A Landau-level droplet of eight bosons at L = 28 with contact repulsion: bounds from smaller clusters

Eight bosons in the plane are restricted to one Landau level, with orbitals of angular momentum 0, 1, 2, … and total angular momentum L = 28, which leaves 1,801 states. A pair of relative angular momentum m (even) has the energy V_m = 1 at m = 0 and 0 beyond. Bound the least interaction energy E.

Bounds are rounded outwards (lower ones down, upper ones up), the certificate's constant down, and the first term of each S(x) up. Gaps come from the printed numbers.

The energy is Σ V_m n_m, where n_m ≥ 0 is the mean number of pairs with that m, so conditions on the n_m bound it from below. The m of the 28 pairs sum to 8/2 times the part of L that isn't in the centre of mass, so Σ m n_m ≤ 8·28/2 = 112, a mean m ≤ 4. That allows n₂ = 28, so it gives only E ≥ 0.

The guiding-centre structure factor at wave number √x is a mean square. Averaged over directions, that says S(x) = 4 exp(x/2) + Σ n_m L_m(x) ≥ 0, with Laguerre's L_m. With the first term rounded up, that optimum has S(1.5) ≈ 8.47 + 28·(−0.875) ≈ −16.0. Imposing it at 19 points up to x = 5 gives 1.14, at n₀ ≈ 1.14, n₂ ≈ 16.27, n₆ ≈ 3.73, n₈ ≈ 5.74 and n₁₀ ≈ 1.12 (rounded afterwards). The rounded certificate is V_m ≥ 0.3991 − 0.0492 m + 0.15 L_m(0.8) + 0.362 L_m(1) + 0.0889 L_m(2.5) for m = 0, 2, …, 28, so E ≥ 28·0.3991 − 0.0492·112 − 0.15·5.97 − 0.362·6.6 − 0.0889·13.97 ≥ 1.13. The unrounded certificate, which isn't printed, proves the stronger 1.14.

Clusters give another bound. Let e_k(M) be the least energy of k particles with angular momentum M. Any k of the eight have the same energy per pair as the whole, and a mean internal M ≤ 28(k − 1)/7, so the lower convex hull of e_k over all M ≤ 28 bounds that energy. Only M near the mean are listed, but the hull also takes in the others, bounded by diagonalization or by the hull for k − 1.
k = 3, mean M ≤ 8: the bound on e₃(6) is already 0, so there is no gain.
k = 4, mean M ≤ 12: the bound on e₄(12) is already 0, so there is no gain.
k = 5, mean M ≤ 16: for M = 11 to 21, e₅ ≥ 1.8005, 1.2296, 1.2296, 1.2296, 0.6294, 0.6294, 0.6294, 0.6294, 0.6294, 0, 0. The hull rests on M = 15 and 20, so E ≥ (28/10)·[(4/5)·0.6294 + (1/5)·0] ≥ 1.40.
k = 6, mean M ≤ 20: for M = 15 to 25, e₆ ≥ 2.1429, 2.1429, 2.1429, 1.7095, 1.7095, 1.1409, 1.1409, 1.1409, 1.1409, 0.6185, 0.6185. The hull rests on M = 20, so E ≥ (28/15)·1.1409 ≥ 2.12.
k = 7, mean M ≤ 24: for M = 19 to 28, e₇ ≥ 3.4194, 2.9656, 2.9656, 2.5902, 2.5469, 2.029, 2.029, 2.029, 1.819, 1.6702. The hull rests on M = 24, so E ≥ (28/21)·2.029 ≥ 2.70.

From above, the best single configuration, in the orbitals 1⁴ 6⁴ (exponents are occupations), has n₀, n₂, …, n₁₄ ≈ 6.10, 10.49, 1.87, 6.84, 0.62, 0.74, 1.35, 0 and, from all its unrounded n_m, E ≤ 6.11. Diagonalization gives 3.26, 11.70, 3.46, 4.54, 2.97, 1.11, 0.60, 0.25 and E ≤ 3.26.
bound | largest matrix | E ≥ | gap/3.26 | time
pairs | 1 | 0.00 | 100% | –
pairs and S(x) | 1 | 1.14 | 65% | 9 ms
k = 3 | 21 | 0.00 | 100% | 10 ms
k = 4 | 72 | 0.00 | 100% | 30 ms
k = 5 | 221 | 1.40 | 57% | 50 ms
k = 6 | 931 | 2.12 | 35% | 0.8 s
k = 7 | 1367 | 2.70 | 17% | 2 s

For L = 25 to 30, the best of these methods, rerun at each L (reaching k = 7, 7, 7, 7, 7 and 6, with clusters capped at 1,600 states), put E in [3.49, 4.05], [3.23, 3.71], [2.97, 3.59], [2.70, 3.26], [2.60, 3.26], [1.78, 2.84].